Sharing out the kinetic energy in H₈⁷⁺ as a piece of the square lattice

Nuclei 1–8, each of charge 1, are fixed in the xy plane at (0,1), (1,0), (1,1), (1,2), (2,0), (2,2), (3,0) and (3,2), in units of 0.8. An electron in ℝ³, at distances r₁, …, r₈ from them, has H = −½Δ − 1/r₁ − … − 1/r₈ in atomic units. How well do fragments of fewer than 8 nuclei bound its ground energy E from below?

Bounds are rounded outwards (lower ones down, upper ones up). Gaps, and the percentages of them closed, come from the printed bounds.

The point group C₂v makes the sites within {2,4}, {5,6} and {7,8} equivalent. The distances are
site | to 1 | to 2 | to 3 | to 4 | to 5 | to 6 | to 7 | to 8
1 | 0 | 1.13 | 0.8 | 1.13 | 1.79 | 1.79 | 2.53 | 2.53
2 | 1.13 | 0 | 0.8 | 1.6 | 0.8 | 1.79 | 1.6 | 2.26
3 | 0.8 | 0.8 | 0 | 0.8 | 1.13 | 1.13 | 1.79 | 1.79
5 | 1.79 | 0.8 | 1.13 | 1.79 | 0 | 1.6 | 0.8 | 1.79
7 | 2.53 | 1.6 | 1.79 | 2.26 | 0.8 | 1.79 | 0 | 1.6

If H is an average of Hamiltonians with charges on fewer sites, E is at least the average of their ground energies, since H's ground state is a trial state for each of these fragments. If each fragment's weight is shared among its images under C₂v, it's enough to match the total charges 1 on {1}, 2 on {2,4}, 1 on {3}, 2 on {5,6} and 2 on {7,8}. Single atoms do best with charge 8 each and the weights 1/8, 1/4, 1/8, 1/4 and 1/4, which gives E ≥ −32. For more sites, a search with linear programs picks weights, and charges in steps of 0.5. Beyond pairs it skips some sets of sites, favouring the most spread out. Pairs are certified in spheroidal coordinates, larger fragments by Birman–Schwinger.

With nearest-neighbour pairs:
−½Δ − 5/r₁ − 3/r₃ (sites 0.8 apart) ≥ −16.38, weight 1/5
−½Δ − 5/r₂ − 3/r₃ (sites 0.8 apart) ≥ −16.38, weight 2/15
−½Δ − 5/r₂ − 3/r₅ (sites 0.8 apart) ≥ −16.38, weight 4/15
−½Δ − 3/r₅ − 5/r₇ (sites 0.8 apart) ≥ −16.38, weight 2/5
The charges add up: (1/5)(5) = 1 on {1}; (2/15)(5) + (4/15)(5) = 2 on {2,4}; (1/5)(3) + (2/15)(3) = 1 on {3}; (4/15)(3) + (2/5)(3) = 2 on {5,6}; (2/5)(5) = 2 on {7,8}. So E ≥ −(1/5)(16.38) − (2/15)(16.38) − (4/15)(16.38) − (2/5)(16.38) ≥ −16.38.

With all pairs:
−½Δ − 4/r₁ − 4/r₇ (sites 2.53 apart) ≥ −9.59, weight 1/4
−½Δ − 4/r₂ − 4/r₆ (sites 1.79 apart) ≥ −10.32, weight 1/2
−½Δ − 4/r₃ − 4/r₇ (sites 1.79 apart) ≥ −10.32, weight 1/4
The charges add up: (1/4)(4) = 1 on {1}; (1/2)(4) = 2 on {2,4}; (1/4)(4) = 1 on {3}; (1/2)(4) = 2 on {5,6}; (1/4)(4) + (1/4)(4) = 2 on {7,8}. So E ≥ −(1/4)(9.59) − (1/2)(10.32) − (1/4)(10.32) ≥ −10.14.

With triples:
−½Δ − 2/r₁ − 2.5/r₃ − 3/r₇ (sites 0.8, 2.53, 1.79 apart) ≥ −7.48, weight 52/345
−½Δ − 3/r₁ − 3/r₅ − 3/r₆ (sites 1.79, 1.79, 1.6 apart) ≥ −8.48, weight 241/1035
−½Δ − 2.5/r₂ − 2.5/r₄ − 2.5/r₇ (sites 1.6, 1.6, 2.26 apart) ≥ −6.53, weight 2/5
−½Δ − 3/r₃ − 3/r₅ − 3/r₆ (sites 1.13, 1.13, 1.6 apart) ≥ −10.38, weight 26/1035
−½Δ − 2.5/r₃ − 2/r₅ − 2.5/r₈ (sites 1.13, 1.79, 1.79 apart) ≥ −6.62, weight 6/115
−½Δ − 3/r₃ − 2.5/r₅ − 3/r₈ ≥ −8.73, weight 16/115
The charges add up: (52/345)(2) + (241/1035)(3) = 1 on {1}; (2/5)(5) = 2 on {2,4}; (52/345)(2.5) + (26/1035)(3) + (6/115)(2.5) + (16/115)(3) = 1 on {3}; (241/1035)(6) + (26/1035)(6) + (6/115)(2) + (16/115)(2.5) = 2 on {5,6}; (52/345)(3) + (2/5)(2.5) + (6/115)(2.5) + (16/115)(3) = 2 on {7,8}. So E ≥ −(52/345)(7.48) − (241/1035)(8.48) − (2/5)(6.53) − (26/1035)(10.38) − (6/115)(6.62) − (16/115)(8.73) ≥ −7.54.

With quadruples:
−½Δ − 1.5/r₁ − 2.5/r₂ − 2.5/r₄ − 2.5/r₇ (sites 1.13, 1.13, 2.53, 1.6, 1.6, 2.26 apart) ≥ −7.94, weight 2/89
−½Δ − 2.5/r₁ − 1.5/r₂ − 2/r₅ − 2.5/r₆ (sites 1.13, 1.79, 1.79, 0.8, 1.79, 1.6 apart) ≥ −7.67, weight 8/89
−½Δ − 1.5/r₁ − 2/r₃ − 2/r₅ − 2.5/r₈ (sites 0.8, 1.79, 2.53, 1.13, 1.79, 1.79 apart) ≥ −7.09, weight 44/89
−½Δ − 2/r₂ − 2.5/r₄ − 1.5/r₅ − 1.5/r₈ (sites 1.6, 0.8, 2.26, 1.79, 1.6, 1.79 apart) ≥ −6.57, weight 38/267
−½Δ − 2/r₂ − 2.5/r₄ − 1.5/r₅ − 2/r₈ ≥ −6.88, weight 22/89
−½Δ − 3/r₃ − 3/r₅ − 3/r₆ (sites 1.13, 1.13, 1.6 apart) ≥ −10.38, weight 1/267
The charges add up: (2/89)(1.5) + (8/89)(2.5) + (44/89)(1.5) = 1 on {1}; (2/89)(5) + (8/89)(1.5) + (38/267)(4.5) + (22/89)(4.5) = 2 on {2,4}; (44/89)(2) + (1/267)(3) = 1 on {3}; (8/89)(4.5) + (44/89)(2) + (38/267)(1.5) + (22/89)(1.5) + (1/267)(6) = 2 on {5,6}; (2/89)(2.5) + (44/89)(2.5) + (38/267)(1.5) + (22/89)(2) = 2 on {7,8}. So E ≥ −(2/89)(7.94) − (8/89)(7.67) − (44/89)(7.09) − (38/267)(6.57) − (22/89)(6.88) − (1/267)(10.38) ≥ −7.05.

All 8 nuclei together, with 11 Sturmian shells each, give −6.5618 ≤ E ≤ −6.5557 in 2.3 s. Gaps are measured from −6.5557.
fragments | site sets tried | lower | gap/(−E) | previous gap closed | added time
atoms | 5 | −32 | 388% | – | –
nearest-neighbour pairs | 4 | −16.38 | 150% | 61% | 0.5 s
all pairs | 16 | −10.14 | 55% | 64% | 0.7 s
triples | 14 | −7.54 | 15% | 73% | 35 s
quadruples | 12 | −7.05 | 7.5% | 50% | 36 s

By weight, the chosen pairs are 1.98 apart, against 1.50 over all 28 pairs. Searching again without one pair and its equivalents takes −10.14 to −10.45 for {3,7}, −10.27 for {2,6} and −10.19 for {1,7}. The pair bound lets each fragment choose its own state, with these uncertified moments:
state | ⟨−½Δ⟩ | ⟨1/r⟩ at 1 | ⟨1/r⟩ at 2,4 | ⟨1/r⟩ at 3 | ⟨1/r⟩ at 5,6 | ⟨1/r⟩ at 7,8
{1,7}, charges 4, 4 | 7.95 | 2.19 | – | – | – | 2.19
{2,6}, charges 4, 4 | 7.64 | – | 2.24 | – | 2.24 | –
{3,7}, charges 4, 4 | 7.64 | – | – | 2.24 | – | 2.24
all 8 | 1.6 | 0.956 | 1.14 | 1.58 | 1.02 | 0.656
On average they pay 7.72 of kinetic energy for 17.9 of attraction, where the real state pays 1.6 for 8.2.

The nuclei repel by at least 21.55, so the −16.38 from nearest-neighbour pairs, unlike the atoms' bound, puts this geometry above −0.5, the energy of hydrogen and 7 distant bare nuclei.